Ising model on the fluorite lattice: how to share the energy among clusters

The infinite fluorite lattice has sites (0,0,0) of type A and (1,1,−1), (1,1,1) of type B, repeated with periods (2,2,0), (2,0,2) and (0,2,2), with metric R² = x² + y² + z². Each site has a spin σ = ±1, and H = Σ J σᵢσⱼ − Σ h σᵢ, counting each pair once, with couplings labelled by symmetry class.

class | R² | example | pairs per site
1 | 3 | (0,0,0) to (1,1,1), A–B | 8/3
2 | 4 | (−1,1,1) to (1,1,1), B–B | 2

Bound the ground-state energy per site, E₀, for (J₁, J₂, h) = (10, 2, 5), (−4, 3, 2) and (−5, 1, 1).

With spatial averages M = ⟨σ⟩ and C = ⟨σᵢσⱼ⟩, the energy per site is E = (8/3)J₁C₁ + 2J₂C₂ − (1/3)hM_A − (2/3)hM_B. If a cluster's energy ε averages to E over its symmetry images, then E₀ ≥ min ε. Equal shares divide each coefficient by the number of such terms in the cluster. Optimized shares, from a linear program, move weight between terms that are congruent under the lattice's symmetries. Consistent marginals also allow differences of congruent products that are not in H, which average to zero too. Every bound is checked exactly on all states. The clusters need not be nested, and a site's letter also stands for its value.

sites | cluster | terms in M_A, M_B, C₁, C₂ | states up to symmetry
9 | a (−1,−1,−1), b (1,−1,−1), c (−1,1,−1), d (1,1,−1), e (0,0,0), f (−1,−1,1), g (1,−1,1), k (−1,1,1), l (1,1,1) | 1, 8, 8, 12 | 44
10 | a (1,−1,−1), b (3,−1,−1), c (1,1,−1), d (3,1,−1), e (0,0,0), f (4,0,0), g (1,−1,1), k (3,−1,1), l (1,1,1), m (3,1,1) | 2, 8, 8, 12 | 123
12 | a (1,−1,−1), b (3,−1,−1), c (1,1,−1), d (3,1,−1), e (2,−2,0), f (0,0,0), g (4,0,0), k (2,2,0), l (1,−1,1), m (3,−1,1), o (1,1,1), p (3,1,1) | 4, 8, 16, 12 | 354
14 | a (2,0,−2), b (1,−1,−1), c (3,−1,−1), d (1,1,−1), e (3,1,−1), f (2,−2,0), g (0,0,0), k (4,0,0), l (2,2,0), m (1,−1,1), o (3,−1,1), p (1,1,1), r (3,1,1), s (2,0,2) | 6, 8, 24, 12 | 554

For (10, 2, 5), take σ = −1 on type A and σ = +1 on type B. Its moments (M_A, M_B, C₁, C₂) are (−1, 1, −1, 1), so E₀ ≤ −73/3. The table gives a lowest state of each cluster under equal shares, and its lower bounds. Gaps, in brackets, are relative to the ordering energy (a uniformly random configuration’s energy minus this one’s), 73/3. Consistent marginals gain nothing over optimized shares on these clusters. An entry “same” repeats the bound to its left.

sites | lowest state | equal | optimized
9 | ++++−++++ | −73/3 | same
10 | +−+−−++−+− | −76/3 (4.1%) | −73/3
12 | ++++−−−−++++ | −73/3 | same
14 | −++++−−−−++++− | −73/3 | same

So E₀ = −73/3. On 10 sites equal shares pick +−+−−++−+−, which, averaged over the cluster's symmetries, gives ⟨ac⟩ = 1 but ⟨ab⟩ = −1, although these are congruent.

For (−4, 3, 2), take σ = −1 only where x + y + z ≡ 1 mod 4 (3-site cell). Its moments are (1, 0, 0, −1), so E₀ ≤ −20/3. Gaps, in brackets, are relative to the ordering energy, 20/3. Consistent marginals gain nothing over optimized shares on these clusters.

sites | lowest state | equal | optimized
9 | +++++++++ | −20/3 | same
10 | +−+−+−+−+− | −26/3 (30%) | −20/3
12 | ++++++++++++ | −20/3 | same
14 | ++++++++++++++ | −20/3 | same

So E₀ = −20/3.

For (−5, 1, 1), take σ = +1 everywhere. Its moments are (1, 1, 1, 1), so E₀ ≤ −37/3. Gaps, in brackets, are relative to the ordering energy, 37/3. Consistent marginals gain nothing over optimized shares on these clusters.

sites | lowest state | equal | optimized
9 | +++++++++ | −37/3 | same
10 | +−+−+−+−+− | −38/3 (2.7%) | −37/3
12 | ++++++++++++ | −37/3 | same
14 | ++++++++++++++ | −37/3 | same

So E₀ = −37/3.

The linear programs for the two largest clusters took 0.2 s on 12 sites and 0.1 s on 14 sites.